Proving the ground-state spin of a six-site cluster with 11 bonds as a site energy varies

The six sites have one orbital each, and the 11 bonds are 1–2–3–4–5, 1–3, 1–4, 1–5, 2–4, 2–5, 2–6 and 3–5. The Hamiltonian is H = −t Σ hᵢⱼ + U Σ nᵢ↑nᵢ↓, where hᵢⱼ = Σσ (c†ᵢσ cⱼσ + h.c.) hops along a bond. Here t = −1 and U = 4, so energies are in units of |t|.

Let H(λ) be this Hamiltonian with the energy of site 2 lowered by λ. E(S) is the finite model's lowest energy with four electrons and total spin S. Which spin is lowest at each point of 1 ≤ λ ≤ 4?

Lower bounds are rounded down (after a tiny safety margin that can shift even round values), intervals where the spin is proved are rounded inwards, and those that contain a crossing outwards. Percentages come from the printed intervals.

Values on a grid prove nothing in between, but each E is a minimum of functions linear in λ, and so is concave. It therefore lies above the chord through any two lower bounds, between their points, and below the straight line ⟨H(λ)⟩ of any one trial state, whose slope is that state's occupation of the shifted sites, with a minus sign. The lower bounds below come from verified Cholesky factorizations (the numbers of multiplets are 105 for S = 0 and 15 for S = 2; 0.1 s in all), and the lines from the lowest state at each point, rounded upwards.

λ | E(0) ≥ | line above E(0) | E(2) ≥ | line above E(2) | other spins ≥
1 | −4.9521 | −3.9396 − 1.0123λ | −5.2176 | −4.4769 − 0.7405λ | −5.0013
1.9 | −5.9212 | −3.7514 − 1.1419λ | −5.9185 | −4.3757 − 0.8119λ | −5.9199
2 | −6.0361 | −3.7225 − 1.1567λ | −6.0001 | −4.3636 − 0.8181λ | −6.0313
2.5 | −6.6333 | −3.5524 − 1.2323λ | −6.4162 | −4.3026 − 0.8454λ | −6.6147
3 | −7.2688 | −3.3394 − 1.3097λ | −6.8446 | −4.2427 − 0.8672λ | −7.2421
3.5 | −7.9430 | −3.0881 − 1.387λ | −7.2828 | −4.1852 − 0.885λ | −7.9125
4 | −8.6554 | −2.8085 − 1.4617λ | −7.7290 | −4.1308 − 0.8995λ | −8.6242

The lines above E(0) from λ = 3.5 and 4 meet at λ ≈ 3.74297, at a height of −8.2796. The nearest rival chord, under the other spins, is at −8.2583 there and clears both ends too, so S = 0 on that whole interval. Between λ = 1 and 1.9, the chord under the other spins minus the line −4.4769 − 0.7405λ above E(2) goes from 0.2161 to −0.03605, which gives S = 2 from 1 up to 1.771. Between λ = 1.9 and 1, the chord under E(2) minus the line −3.7514 − 1.1419λ above E(0) goes from 0.00251 to −0.3243, which gives S = 0 from 1.9 down to 1.8931. The points were chosen one at a time, each near the middle of a long stretch that was still open. Using every interval's chords and the lines from its two ends, they decide this much:

point added | proved | share of the range left open
1 and 4 | S = 2 on (1, 1.46); S = 0 on (3.88, 4) | 81%
3 | S = 2 on (1, 1.56); S = 0 on (2.87, 3.36) and (3.61, 4) | 52%
2 | S = 2 on (1, 1.85); S = 0 on (1.97, 2.08), (2.74, 3.36) and (3.61, 4) | 34%
2.5 | S = 2 on (1, 1.85); S = 0 on (1.97, 3.36) and (3.61, 4) | 12%
3.5 | S = 2 on (1, 1.85); S = 0 on (1.97, 4) | 4.0%
1.9 | S = 2 on (1, 1.889); S = 0 on (1.8931, 4) | 0.14%

The quintet and the singlet cross somewhere in 1.8890 ≤ λ ≤ 1.8931. At λ = 1.9 their lines' slopes are −0.8119 and −1.1419, so raising λ favours the singlet.